The 2sσ level of ClLi¹⁹⁺ at R = 0.5 bohr

An electron in ℝ³ has H = −½Δ − 17/r_A − 3/r_B in atomic units, with A and B fixed 0.5 apart. In ξ = (r_A+r_B)/0.5 and η = (r_B−r_A)/0.5, 2sσ has axial angular momentum m = 0, one node in ξ and no node in η. We enclose the 2sσ eigenvalue E.

Bounds are rounded outwards (lower ones down, upper ones up). Gaps and percentages come from the printed numbers, unless stated otherwise.

At R = 0 the level is the 2s state of charge 20, at −50. At large R, 2sσ becomes A's n = 2 parabolic state with n₁ = 1, n₂ = 0, at −289/8. The multipole series −289/8 − 3/R + 9/(17R²) − 18/(289R³) estimates −40.506, without proof.

With E = −8p², 2r_Ar_B(H−E) splits into
X = −∂(ξ²−1)∂ + p²(ξ²−1) − 10ξ on ξ > 1 and Y = −∂(1−η²)∂ + p²(1−η²) − 7η on |η| < 1.
Let α be X's second eigenvalue, and β Y's lowest. Both grow with p, and they cancel at the p of 2sσ. So any p and λ with α ≥ λ ≥ −β prove E ≥ −8p², and the reverse inequalities prove the reverse.

For a lower bound take p = 2.26 and λ = 2, and put ν = 10/2p = 250/113 and x = 4.52(ξ−1). Expand in Laguerre functions, f = e^(−x/2) Σ cₖLₖ(x). X is the diagonal 9.04(k+1/2) − ν(ν−1) − 10, plus D†D with D = x d/dx + x/2 − 137/113. D†D is a sum of squares that link neighbouring k. Dropping the squares that reach k ≥ 3 can only lower X − 2. It leaves a diagonal tail ≥ 16.9 and this form, exact in the proof and rounded here:
−10.16c₀² − 1.122c₁² + 7.918c₂² + (1.212c₀ + c₁)² + (0.2124c₁ + 2c₂)².
Gaussian elimination, here and below on the exact form, gives the pivots −8.69 (c₀), 0.0919 (c₁), 9.96 (c₂). Each negative one counts an eigenvalue under λ, and with one negative pivot, α ≥ 2.

On series Σ (2l+1)uₗPₗ(η) of Legendre polynomials, Y + 2 has the form Σ [(2l+1)(l²+l−5)uₗ² + 7(l+1)(uₗ−uₗ₊₁)² + 5.1076(l+1)(l+2)(uₗ−uₗ₊₂)²/(2l+3)]. Dropping the squares that reach l ≥ 6 leaves a tail ≥ 37 and this symmetric 6×6 band matrix:
l | diagonal | to l+1 | to l+2 | pivot
0 | 5.405 | −7 | −3.405 | 5.41
1 | 18.13 | −14 | −6.129 | 9.06
2 | 52.16 | −21 | −8.756 | 12.6
3 | 115.5 | −28 | −11.35 | 22.7
4 | 206.8 | −35 | – | 85.1
5 | 321.4 | – | – | 273
With no negative pivot, β ≥ −2 and E ≥ −8(2.26)² ≥ −40.87.

For an upper bound keep every square, but set the coefficients with k ≥ 3 or l ≥ 6 to zero, which can only raise α and β. At p = 2.24, λ = 1.95 and ν = 125/56, X − 1.95 gives
−10.22c₀² − 1.260c₁² + 7.700c₂² + (1.232c₀ + c₁)² + (0.2321c₁ + 2c₂)² + (−0.7679c₂)²,
with pivots −8.70 (c₀), −0.0320 (c₁), 19.0 (c₂), so α < 1.95. Y + 1.95 gives Σ [(2l+1)(l²+l−5.05)uₗ² + 7(l+1)(uₗ−uₗ₊₁)² + 5.0176(l+1)(l+2)(uₗ−uₗ₊₂)²/(2l+3)], which is about −0.59 at (u₀, u₁, u₂, u₃, u₄, u₅) = (11, 7, 3, 1, 0, 0). So β < −1.95 and E < −40.14.

Keeping N Laguerre and L Legendre terms, and tuning p, gives these bounds on E. The spreads are the distances between the two bounds on α, and on β, at the true p.
N | L | α spread | β spread | lower | upper | gap/(−E) | time
0 | 0 | – | – | −72.8 | none | – | 6 ms
3 | 2 | 0.0008 | 5 | −57.7 | −35.4 | 55% | 6 ms
3 | 4 | 0.0008 | 0.5 | −42.1 | −40.3 | 4.4% | 6 ms
3 | 6 | 0.0008 | 0.004 | −40.493 | −40.477 | 0.040% | 7 ms
4 | 8 | 3×10⁻⁵ | 6×10⁻⁶ | −40.47885 | −40.47871 | 0.00035% | 7 ms
5 | 10 | 2×10⁻⁶ | 3×10⁻⁹ | −40.4787562 | −40.4787499 | 1.6×10⁻⁵% | 7 ms
6 | 10 | 1×10⁻⁷ | 3×10⁻⁹ | −40.47875232 | −40.47875183 | 1.2×10⁻⁶% | 8 ms
The first row, with no squares, solves 6p + 5/p − 25/p² = 17. With long cuts but one whole group of squares omitted, the bound is −48.5 without p²(1−η²) (20% too low), −47.7 without 7(1−η) (18% too low) and −44.7 without D†D (10% too low). The estimate −40.506 was 0.067% too low.

Uncertified, the eigenfunctions of X and Y for 2sσ have ⟨ξ⟩ = 1.629, ⟨ξ²⟩ = 2.940, ⟨η⟩ = 0.806 and ⟨η²⟩ = 0.686. So ⟨1/r_A⟩ = 4(1.629 + 0.806)/(2.940 − 0.686) = 4.32, ⟨1/r_B⟩ = 4(1.629 − 0.806)/(2.940 − 0.686) = 1.46. Their unrounded values give ⟨−½Δ⟩ = 37.4 and, by the virial theorem, dE/dR = 6.2.

Changing B's charge at R = 0.5, cuts that reach a gap of 0.01% before rounding give:
Z_B | p | N | L | E
0 | 2.1 | 2 | 7 | [−36.126, −36.124]
0.75 | 2.2 | 3 | 7 | [−37.209, −37.207]
1.5 | 2.2 | 3 | 7 | [−38.296, −38.293]
2.25 | 2.2 | 3 | 7 | [−39.387, −39.383]
3 | 2.2 | 3 | 7 | [−40.482, −40.477]
3.75 | 2.3 | 4 | 7 | [−41.578, −41.576]
4.5 | 2.3 | 4 | 7 | [−42.681, −42.679]